A two-dimensional donor in a disc with a magnetic field and a flux line: hypervirial bounds

In effective atomic units, H = ½(−i∇ + A)² − 2/r acts in the 2D continuum region r < 1, with ψ = 0 at r = 1. The vector potential A_φ = 2r + (1/3)/r describes a uniform field B = 4 and a line of 1/3 flux quanta at the centre. States go as e^(imφ). The wave function is regular at r = 0. Use moments of the density to locate E, the lowest level with m = 0, and its force on the wall at r = R = 1, meaning −∂E/∂R at fixed potential. Levels are counted within that sector.

Bounds, including intermediate ones, are rounded outwards (lower ones down, upper ones up), and the e at which the search starts is rounded down. Gaps come from the printed numbers.

Here ½(m/r + A_φ)² = (1/18)/r² + 2/3 + 2r², so the kinetic energy has angular momentum 1/3. With r = x and e = 2E, u = √r × (radial function) obeys −u″ + Qu = eu, where Q = −(5/36)/x² − 4/x + 4/3 + 4x². Let ∫u² dx = 1 and w = u′(1)². For g(0) = 0, the commutator with g∂ + ∂g gives ⟨Dg⟩ = g(1)w, where Dg = ½g‴ + 2(e − Q)g′ − Q′g. So
  g = x: w = 2e + 4⟨1/x⟩ − 8/3 − 16⟨x²⟩
  g = x²: w = 4e⟨x⟩ + (5/18)⟨1/x⟩ + 12 − (16/3)⟨x⟩ − 24⟨x³⟩
  g = x³: w = 6e⟨x²⟩ + 32/9 + 20⟨x⟩ − 8⟨x²⟩ − 32⟨x⁴⟩
  g = x⁴: w = 8e⟨x³⟩ + (77/6)⟨x⟩ + 28⟨x²⟩ − (32/3)⟨x³⟩ − 40⟨x⁵⟩
  g = x⁵: w = 10e⟨x⁴⟩ + (280/9)⟨x²⟩ + 36⟨x³⟩ − (40/3)⟨x⁴⟩ − 48⟨x⁶⟩
  g = x⁶: w = 12e⟨x⁵⟩ + (1105/18)⟨x³⟩ + 44⟨x⁴⟩ − 16⟨x⁵⟩ − 56⟨x⁷⟩
  g = x⁷: w = 14e⟨x⁶⟩ + (320/3)⟨x⁴⟩ + 52⟨x⁵⟩ − (56/3)⟨x⁶⟩ − 64⟨x⁸⟩
  g = x⁸: w = 16e⟨x⁷⟩ + (3059/18)⟨x⁵⟩ + 60⟨x⁶⟩ − (64/3)⟨x⁷⟩ − 72⟨x⁹⟩
If Dg > 0 inside and g(1) ≤ 0, the two sides have opposite signs, so no level has that e. Dg is linear in e, so checking two energies excludes all between. The windows below are placed knowing the levels, from local-energy bounds.

The terms 2/3 + 2r² are at least 2/3. Removing the wall at r = 1 lowers every level, to the Coulomb level n = 1/3 + 1/2 = 5/6, so E ≥ −2²/(2·(5/6)²) + 2/3 ≥ −2.214. The search therefore starts at e = −5.

g = 3x − 24x² + 59x³ − 69x⁴ + 39x⁵ − 8x⁶ has g(1) = 0 and
  x·Dg = e(6x − 96x² + 354x³ − 552x⁴ + 390x⁵ − 96x⁶) + 16/3 − (776/9)x + (845/2)x² − (3716/3)x³ + (20024/9)x⁴ − 2760x⁵ + 2888x⁶ − 1872x⁷ + 448x⁸.
At e = −5 that is 16/3 − (1046/9)x + (1805/2)x² − (9026/3)x³ + (44864/9)x⁴ − 4710x⁵ + 3368x⁶ − 1872x⁷ + 448x⁸, which stays above 0.1 on 0 < x < 1, coming closest near x = 0.12.
At e = −4.5 that is 16/3 − (1019/9)x + (1709/2)x² − (8495/3)x³ + (42380/9)x⁴ − 4515x⁵ + 3320x⁶ − 1872x⁷ + 448x⁸, which stays above 0.024 on 0 < x < 1, coming closest near x = 0.13.
This excludes −5 ≤ e ≤ −4.5.

g = 3x − 35x² + 108x³ − 167x⁴ + 148x⁵ − 73x⁶ + 16x⁷ has g(1) = 0 and
  x·Dg = e(6x − 140x² + 648x³ − 1336x⁴ + 1480x⁵ − 876x⁶ + 224x⁷) + 41/18 − 44x + (407/2)x² − (8852/9)x³ + (62423/18)x⁴ − (20804/3)x⁵ + 8680x⁶ − (22208/3)x⁷ + 4088x⁸ − 1024x⁹.
At e = −4.5 that is 41/18 − 71x + (1667/2)x² − (35096/9)x³ + (170639/18)x⁴ − (40784/3)x⁵ + 12622x⁶ − (25232/3)x⁷ + 4088x⁸ − 1024x⁹, which stays above 0.26 on 0 < x < 1, coming closest near x = 0.07.
At e = −3 that is 41/18 − 62x + (1247/2)x² − (26348/9)x³ + (134567/18)x⁴ − (34124/3)x⁵ + 11308x⁶ − (24224/3)x⁷ + 4088x⁸ − 1024x⁹, which stays above 0.029 on 0 < x < 1, coming closest near x = 0.10.
This excludes −4.5 ≤ e ≤ −3.

g = 15x − 215x² + 686x³ − 582x⁴ − 765x⁵ + 2052x⁶ − 1864x⁷ + 821x⁸ − 148x⁹ has g(1) = 0 and
  x·Dg = e(30x − 860x² + 4116x³ − 4656x⁴ − 7650x⁵ + 24624x⁶ − 26096x⁷ + 13136x⁸ − 2664x⁹) + 5/18 − (1628/9)x + (22193/3)x² − 45824x³ + 109798x⁴ − (360872/3)x⁵ + (594799/18)x⁶ + (748348/9)x⁷ − (427472/3)x⁸ + 122848x⁹ − 59112x¹⁰ + 11840x¹¹.
At e = 6 that is 5/18 − (8/9)x + (6713/3)x² − 21128x³ + 81862x⁴ − (498572/3)x⁵ + (3254191/18)x⁶ − (660836/9)x⁷ − (191024/3)x⁸ + 106864x⁹ − 59112x¹⁰ + 11840x¹¹, which stays above 0.21 on 0 < x < 1, coming closest near x = 0.44.
At e = 8 that is 5/18 + (532/9)x + (1553/3)x² − 12896x³ + 72550x⁴ − (544472/3)x⁵ + (4140655/18)x⁶ − (1130564/9)x⁷ − (112208/3)x⁸ + 101536x⁹ − 59112x¹⁰ + 11840x¹¹, which stays above 0.19 on 0 < x < 1, coming closest near x = 0.23.
This excludes 6 ≤ e ≤ 8.

Local-energy bounds show that the lowest level is the only one between e = −3 and 6, with the next Δ ≈ 27.1 higher. For each degree of g, linear programs extend chains of excluded windows inwards from those two values until the steps become small, each aimed part of the way to the known level and checked exactly. On what is left, any g with g(1) = 1 puts w between the extremes of Dg.
degree | new windows | e ≥ | e ≤ | gap/Δ | w ≥ | w ≤ | seconds
4 | 0 | −3.0 | 6.0 | 0.33 | 0 | 19 | 0.06
6 | 0 | −3.0 | 6.0 | 0.33 | 4 | 19 | 0.09
8 | 7 | −2.2 | 5.7 | 0.29 | 5 | 18 | 0.2
10 | 6 | −2.1 | 5.7 | 0.29 | 5 | 18 | 0.2
12 | 9 | −2.1 | 5.7 | 0.29 | 5 | 18 | 0.4
14 | 8 | −2.1 | 5.7 | 0.29 | 5 | 18 | 0.5
16 | 1 | −2.1 | 5.7 | 0.29 | 5 | 18 | 0.2
The best of these give −1.1 ≤ E ≤ 2.9, and the force w/(2R³) = w/2 lies between 2.5 and 9.0.

The eigenfunction has e ≈ −2.006, ⟨1/x⟩ ≈ 3.820, ⟨x⟩ ≈ 0.3754 and ⟨x²⟩ ≈ 0.1743 (uncertified), so the first relation reads w ≈ −4.012 + 15.280 − 2.667 − 2.789 ≈ 5.81.